Temple's bound with a proved gap for a 12-site piece of the triangular lattice in the Hubbard model

The sites, with one orbital each, lie on a triangular grid:

     1
   2   3   4   5   6
 7   8   9  10      11
      12

The 19 nearest-neighbour bonds are 1–2–3–4–5–6, 7–8–9–10, 1–3, 2–7, 2–8, 3–8, 3–9, 4–9, 4–10, 5–10, 6–11, 8–12 and 9–12. The Hamiltonian is H = −t Σ hᵢⱼ + U Σ nᵢ↑nᵢ↓, where hᵢⱼ = Σσ (c†ᵢσ cⱼσ + h.c.) hops along a bond. Here t = −1 and U = 3, so energies are in units of |t|.

With four electrons and total spin 1, this finite lattice model has 2,145 multiplets, with energies E₀ ≤ E₁ ≤ …. We bound E₀ from both sides, using only products of the Hamiltonian with vectors.

Bounds are rounded outwards: lower ones (including Temple's ρ) down, and upper ones (the mean energies) up. Differences and percentages come from the printed numbers.

Temple's inequality says that a state with mean energy m and variance σ² gives E₀ ≥ m − σ²/(ρ − m), provided that m < ρ ≤ E₁. It follows from ⟨(H − E₀)(H − ρ)⟩ ≥ 0. A Ritz value for E₁ is an upper bound, so it can't serve as ρ. But the repulsion is positive, so no level Eⱼ falls as U grows, and at U = 0 all are known. The one-electron levels are −2.09779, −2.02808, −1.59665, −1.32276, −1.13742, −0.58523, −0.30009, 0.48464, 1.04147, 1.34106, 2.35289 and 3.84796. Listing their occupations from the lowest up, the free triplets begin:

level | occupations | energy
E₀ | 211 | −7.82031
E₁ | 121 | −7.75060
E₂ | 2101 | −7.54642
E₃ | 1201 | −7.47671
E₄ | 21001 | −7.36108
E₅ | 112 | −7.31917
E₆ | 12001 | −7.29137
E₇ | 2011 | −7.11499

The free E₁ gives ρ = −7.751, but at U = 3 the best trial state has m = −7.318656, which is above it. So start from E₇ ≥ −7.115 and raise U in steps, with the start and the steps planned from the numerical low spectrum up to the final U. Eⱼ ≥ x means that at most j levels lie below x, so finding i of them in a window under x leaves at most j − i below the window, there and at all larger U. Residuals verify each value to 10⁻⁴ (0.05 s in all, without the planning).

U | known | eigenvalues found below that | conclusion
0.6 | E₇ ≥ −7.115 | −7.1230, −7.1446, −7.1844 | E₄ ≥ −7.185
1.15 | E₄ ≥ −7.185 | −7.1894 | E₃ ≥ −7.190
1.65 | E₃ ≥ −7.190 | −7.1948 | E₂ ≥ −7.195
3 | E₂ ≥ −7.195 | −7.2486 | E₁ ≥ −7.249

So ρ = −7.249 is valid at U = 3, whereas such a chain from E₅ or E₆ is estimated to end near −7.36 or −7.37. The trial states are Lanczos vectors grown from the free ground triplet, which has Σ⟨nᵢ↑nᵢ↓⟩ = 0.0099 + 0.0004 + 0.1276 + 0.0460 + 0.0183 + 0.0041 + 0.0047 + 0.1052 + 0.0006 + 0.0010 + 0.0003 + 0.0064 = 0.3245, and so m ≈ −7.82031 + 3×0.3245. The tridiagonal matrix begins with −6.85, −0.43, −0.08, 0.15, −0.78 on its diagonal and 1.40, 3.00, 3.81, 3.19 beside it. Lehmann's bound is Temple's for the vector of the same Krylov space that makes it highest. Widths are shares of the 0.473 that m gains in all.

Lanczos steps | m ≥ E₀ | σ² | ρ − m | Temple | width | Lehmann | width
0 | −6.846 | 1.97 | −0.403 | no bound | – | no bound | –
1 | −7.141 | 0.379 | −0.108 | no bound | – | no bound | –
2 | −7.205 | 0.156 | −0.044 | no bound | – | no bound | –
3 | −7.236 | 0.0628 | −0.013 | no bound | – | no bound | –
4 | −7.250547 | 0.0438 | 0.001547 | −35.6 | 5994% | −33.0 | 5444%
6 | −7.2673 | 0.0234 | 0.0183 | −8.55 | 271% | −7.86 | 125%
8 | −7.2762 | 0.0166 | 0.0272 | −7.89 | 130% | −7.47 | 41%
10 | −7.282 | 0.0129 | 0.033 | −7.68 | 84% | −7.374 | 19%
12 | −7.287 | 0.0137 | 0.038 | −7.65 | 77% | −7.342 | 12%
15 | −7.296 | 0.0155 | 0.047 | −7.63 | 71% | −7.326 | 6.3%
20 | −7.3112 | 0.0119 | 0.0622 | −7.51 | 42% | −7.3194 | 1.7%
25 | −7.31787 | 0.00183 | 0.06887 | −7.345 | 5.7% | −7.31887 | 0.21%
30 | −7.31859 | 0.000135 | 0.06959 | −7.3206 | 0.42% | −7.31877 | 0.038%
40 | −7.318656 | 0.0000014 | 0.069656 | −7.318677 | 0.0044% | −7.318664 | 0.0017%

Taking E₀ ≈ −7.318656, after 25 steps the upper bound is off by 0.00079 and Temple's by 0.026. The inequality allows the admixed states to sit at ρ, 0.0697 above E₀, while their typical excitation energy σ²/(m − E₀) is 0.00183/0.00079 ≈ 2.3. Temple's last bound is −7.318677, and Lehmann's best gives −7.318664 ≤ E₀ ≤ −7.318656. This triplet is nondegenerate, with the next at least 0.069656 higher.